Completing the square for a well with exponential walls

(a) A particle on the line has H = −d²/dx² + V with V = 4e^(−2x) − 2e^x + (1/4)e^(2x) (ħ²/2m = 1). E₀ is its lowest energy. Bound E₀ from below by factorizing H, and from above by a trial state.
(b) As in (a), with V = 4e^(−2x) − 2e^x + (1/2)e^(2x).
(c) As in (a), with V = 4e^(−2x) − 2e^x + 2e^(2x).

Bounds are rounded outwards (lower ones down, upper ones up). Gaps, and the percentages by which bounds miss, come from the rounded numbers as printed.

(a) Put y = e^(−x) > 0, so that y′ = −y and V = 4y² − 2/y + 1/(4y²).

For real W(x), integrating ‖ψ′ + Wψ‖² by parts gives H = A†A + U, with A = d/dx + W and U = V + W′ − W². As A†A ≥ 0, E₀ ≥ inf U, and a number lies under U if the difference can be written with no negative term.

With W = a/y, U = 4y² + (a − 2)/y + (1/4 − a²)/y², and inf U is largest near a = 0.119. For W = 1/(5y),
  W′ = 1/(5y) and W² = 1/(25y²)
  U = 4y² − 9/(5y) + 21/(100y²)
  y²(U + 11/3) = 4y⁴ + 11y²/3 − 9y/5 + 21/100 = 4(y² − 1/20)² + (81/20)(y − 2/9)² + y²/60 ≥ 0
so E₀ ≥ −11/3 > −3.67.

With W = b + a/y, U = 4y² − b² + (−2ab + a − 2)/y + (1/4 − a²)/y², and inf U is largest near a = 0.500 and b = −1.70. For W = 1/(2y) − 5/3,
  W′ = 1/(2y) and W² = 25/9 − 5/(3y) + 1/(4y²)
  U = 4y² − 25/9 + 1/(6y)
  y(U + 15/8) = 4y³ − 65y/72 + 1/6 = 4y(y − 1/4)² + 2(y − 83/288)² + 23/41472 ≥ 0
so E₀ ≥ −15/8 > −1.88.

Upper bound. The mean energy of any trial state is at least E₀. Take ψ = φ = y³ e^(−9y), so that ψ′/φ = 9y − 3. Averaging over the normalized φ², ⟨yⁿ⁺¹⟩/⟨yⁿ⟩ = (n + 6)/18, so ⟨1/y²⟩ = 81/5, ⟨1/y⟩ = 18/5, ⟨y⟩ = 1/3 and ⟨y²⟩ = 7/54. Then
  kinetic = ⟨81y² − 54y + 9⟩ = 21/2 − 18 + 9 = 3/2
  potential = ⟨4y² − 2/y + 1/(4y²)⟩ = 14/27 − 36/5 + 81/20 = −1421/540
and E₀ ≤ 3/2 − 1421/540 = −611/540 < −1.13.

So −1.88 ≤ E₀ ≤ −1.13, a gap of 33% of the zero-point energy (2.28). Numerically (uncertified) E₀ ≈ −1.486. On the same scale the lower bounds −3.67 and −1.88 miss it by 96% and 17%, and the upper by 16%. In the numerical state, and for the last W, ⟨A†A⟩ makes up 29% of E₀ + 15/8 and ⟨U + 15/8⟩ the other 71%.

(b) Put y = e^(−x) > 0, so that y′ = −y and V = 4y² − 2/y + 1/(2y²).

With W = a/y, U = 4y² + (a − 2)/y + (1/2 − a²)/y², and inf U is largest near a = 0.200. For W = 1/(4y),
  W′ = 1/(4y) and W² = 1/(16y²)
  U = 4y² − 7/(4y) + 7/(16y²)
  y²(U + 7/6) = 4y⁴ + 7y²/6 − 7y/4 + 7/16 = y(y − 1/3)²(4y + 8/3) + (5/2)(y − 5/12)² + y/27 + 1/288 ≥ 0
so E₀ ≥ −7/6 > −1.17.

With W = by + a/y, U = (4 − b²)y² − by − 2ab + (a − 2)/y + (1/2 − a²)/y², and inf U is largest near a = 0.423 and b = −2.00. For W = 2/(5y) − 2y,
  W′ = 2y + 2/(5y) and W² = 4y² − 8/5 + 4/(25y²)
  U = 2y + 8/5 − 8/(5y) + 17/(50y²)
  y²(U − 12/25) = 2y³ + 28y²/25 − 8y/5 + 17/50 = 2y(y − 2/5)² + (68/25)(y − 6/17)² + 1/850 ≥ 0
so E₀ ≥ 12/25 = 0.48.

Upper bound. Take ψ = φ = y³ e^(−6y), so that ψ′/φ = 6y − 3. Averaging over the normalized φ², ⟨yⁿ⁺¹⟩/⟨yⁿ⟩ = (n + 6)/12, so ⟨1/y²⟩ = 36/5, ⟨1/y⟩ = 12/5, ⟨y⟩ = 1/2 and ⟨y²⟩ = 7/24. Then
  kinetic = ⟨36y² − 36y + 9⟩ = 21/2 − 18 + 9 = 3/2
  potential = ⟨4y² − 2/y + 1/(2y²)⟩ = 7/6 − 24/5 + 18/5 = −1/30
and E₀ ≤ 3/2 − 1/30 = 22/15 < 1.47.

So 0.48 ≤ E₀ ≤ 1.47, a gap of 41% of the zero-point energy (2.44). Numerically (uncertified) E₀ ≈ 1.204. On the same scale the lower bounds −1.17 and 0.48 miss it by 97% and 30%, and the upper by 11%. In the numerical state, and for the last W, ⟨A†A⟩ makes up 12% of E₀ − 12/25 and ⟨U − 12/25⟩ the other 88%.

(c) Put y = e^(−x) > 0, so that y′ = −y and V = 4y² − 2/y + 2/y².

With W = ay, U = (4 − a²)y² − ay − 2/y + 2/y², and inf U is largest near a = −0.668. For W = −y,
  W′ = y and W² = y²
  U = 3y² + y − 2/y + 2/y²
  y²(U − 19/6) = 3y⁴ + y³ − 19y²/6 − 2y + 2 = 3(y² + y/6 − 3/4)² + (5/4)(y − 1/2)² ≥ 0
so E₀ ≥ 19/6 > 3.166.

With W = by + a/y, U = (4 − b²)y² − by − 2ab + (a − 2)/y + (2 − a²)/y², and inf U is largest near a = 1.20 and b = −2.00. For W = 5/(4y) − 2y,
  W′ = 2y + 5/(4y) and W² = 4y² − 5 + 25/(16y²)
  U = 2y + 5 − 3/(4y) + 7/(16y²)
  y²(U − 154/25) = 2y³ − 29y²/25 − 3y/4 + 7/16 = (y − 3/5)²(2y + 91/76) + (81/1900)(y − 7/18)² ≥ 0
so E₀ ≥ 154/25 = 6.16.

With W = ky + b + a/y, U = (4 − k²)y² − (2bk + k)y − 2ak − b² + (−2ab + a − 2)/y + (2 − a²)/y², and inf U is largest near a = 1.41, b = −0.339 and k = −2.00. For W = −2y − 17/50 + 141/(100y),
  W′ = 2y + 141/(100y) and W² = 4y² + 34y/25 − 13811/2500 − 2397/(2500y) + 19881/(10000y²)
  U = 16y/25 + 13811/2500 + 461/(1250y) + 119/(10000y²)
  y²(U − 651/100) = 16y³/25 − 616y²/625 + 461y/1250 + 119/10000 = (16/25)y(y − 4/5)² + (24/625)(y − 17/32)² + 17/16000 ≥ 0
so E₀ ≥ 651/100 = 6.51.

Upper bound. Take ψ = φ = y⁴ e^(−5y), so that ψ′/φ = 5y − 4. Averaging over the normalized φ², ⟨yⁿ⁺¹⟩/⟨yⁿ⟩ = (n + 8)/10, so ⟨1/y²⟩ = 50/21, ⟨1/y⟩ = 10/7, ⟨y⟩ = 4/5 and ⟨y²⟩ = 18/25. Then
  kinetic = ⟨25y² − 40y + 16⟩ = 18 − 32 + 16 = 2
  potential = ⟨4y² − 2/y + 2/y²⟩ = 72/25 − 20/7 + 100/21 = 2512/525
and E₀ ≤ 2 + 2512/525 = 3562/525 < 6.785.

So 6.510 ≤ E₀ ≤ 6.785, a gap of 8.0% of the zero-point energy (3.45). Numerically (uncertified) E₀ ≈ 6.5918. On the same scale the lower bounds 3.166, 6.160 and 6.510 miss it by 99%, 13% and 2.4%, and the upper by 5.6%. In the numerical state, and for the last W, ⟨A†A⟩ makes up 1% of E₀ − 651/100 and ⟨U − 651/100⟩ the other 99%.